Temple's bound with a proved gap for a 15-site piece of the square lattice in the Hubbard model

The sites, with one orbital each, lie on a square grid:

 1   2   3   4   5   6
 7   8   9  10  11  12
        13  14
            15

The 20 nearest-neighbour bonds are 1–2–3–4–5–6, 7–8–9–10–11–12, 13–14–15, 1–7, 2–8, 3–9, 4–10, 5–11, 6–12, 9–13 and 10–14. The Hamiltonian is H = −t Σ hᵢⱼ + U Σ nᵢ↑nᵢ↓, where hᵢⱼ = Σσ (c†ᵢσ cⱼσ + h.c.) hops along a bond. Here t = 1 and U = 8, so energies are in units of t.

With four electrons and total spin 1, this finite lattice model has 5,460 multiplets, with energies E₀ ≤ E₁ ≤ …. We bound E₀ from both sides, using only products of the Hamiltonian with vectors.

Bounds are rounded outwards: lower ones (including Temple's ρ) down, and upper ones (the mean energies) up. Differences and percentages come from the printed numbers.

Temple's inequality says that a state with mean energy m and variance σ² gives E₀ ≥ m − σ²/(ρ − m), provided that m < ρ ≤ E₁. It follows from ⟨(H − E₀)(H − ρ)⟩ ≥ 0. A Ritz value for E₁ is an upper bound, so it can't serve as ρ. But the repulsion is positive, so no level Eⱼ falls as U grows, and at U = 0 all are known. The one-electron levels are ±2.9837, ±2.2670, ±1.8390, ±1.2440, ±0.7886, ±0.5690, ±0.2880 and 0. Listing their occupations from the lowest up, the free triplets begin:

level | occupations | energy
E₀ | 211 | −10.0734
E₁ | 2101 | −9.4784
E₂ | 121 | −9.3567
E₃ | 2011 | −9.0504
E₄ | 21001 | −9.0230
E₅ | 112 | −8.9287

The free E₁ gives ρ = −9.479, but at U = 8 the best trial state has m = −9.320802, which is above it. So start from E₃ ≥ −9.051 and raise U in steps, with the start and the steps planned from the numerical low spectrum up to the final U. Eⱼ ≥ x means that at most j levels lie below x, so finding i of them in a window under x leaves at most j − i below the window, there and at all larger U. Residuals verify each value to 10⁻⁴ (0.03 s in all, without the planning).

U | known | eigenvalues found below that | conclusion
1.9 | E₃ ≥ −9.051 | −9.0559 | E₂ ≥ −9.056
2.7 | E₂ ≥ −9.056 | −9.0653 | E₁ ≥ −9.066

So ρ = −9.066 is valid at U = 8, whereas such a chain from E₂ is estimated to end near −9.36. The trial states are Lanczos vectors grown from the free ground triplet, which has Σ⟨nᵢ↑nᵢ↓⟩ = 0.00262 + 0.01515 + 0.01565 + 0.01562 + 0.01599 + 0.00291 + 0.00258 + 0.01589 + 0.04214 + 0.04654 + 0.01641 + 0.00282 + 0.00882 + 0.01614 + 0.00046 = 0.21974, and so m ≈ −10.0734 + 8×0.21974. The tridiagonal matrix begins with −8.32, 2.91, −1.96, 0.53, 0.51 on its diagonal and 3.31, 2.66, 3.57, 5.00 beside it. Lehmann's bound is Temple's for the vector of the same Krylov space that makes it highest. Widths are shares of the 1.01 that m gains in all.

Lanczos steps | m ≥ E₀ | σ² | ρ − m | Temple | width | Lehmann | width
0 | −8.315 | 11.0 | −0.751 | no bound | – | no bound | –
1 | −9.219 | 0.491 | 0.153 | −12.5 | 325% | −12.4 | 315%
2 | −9.291 | 0.133 | 0.225 | −9.89 | 59% | −9.76 | 46%
3 | −9.308 | 0.0517 | 0.242 | −9.53 | 22% | −9.46 | 15%
4 | −9.316 | 0.0199 | 0.250 | −9.396 | 7.9% | −9.366 | 5.0%
6 | −9.3199 | 0.00312 | 0.2539 | −9.333 | 1.3% | −9.3275 | 0.75%
8 | −9.32058 | 0.000758 | 0.25458 | −9.3236 | 0.30% | −9.3222 | 0.16%
10 | −9.32073 | 0.000222 | 0.25473 | −9.32161 | 0.087% | −9.32114 | 0.041%
12 | −9.32078 | 0.000077 | 0.25478 | −9.32109 | 0.031% | −9.32091 | 0.013%
15 | −9.320802 | 0.0000161 | 0.254802 | −9.320866 | 0.0063% | −9.320825 | 0.0023%

Taking E₀ ≈ −9.320802, after three steps the upper bound is off by 0.013 and Temple's by 0.21. The inequality allows the admixed states to sit at ρ, 0.255 above E₀, while their typical excitation energy σ²/(m − E₀) is 0.0517/0.013 ≈ 4.0. The numerical E₁ ≈ −8.787 in place of ρ would narrow Temple's last bracket by a factor of 2.09. Temple's last bound is −9.320866, and Lehmann's best gives −9.320825 ≤ E₀ ≤ −9.320802. This triplet is nondegenerate, with the next at least 0.254802 higher.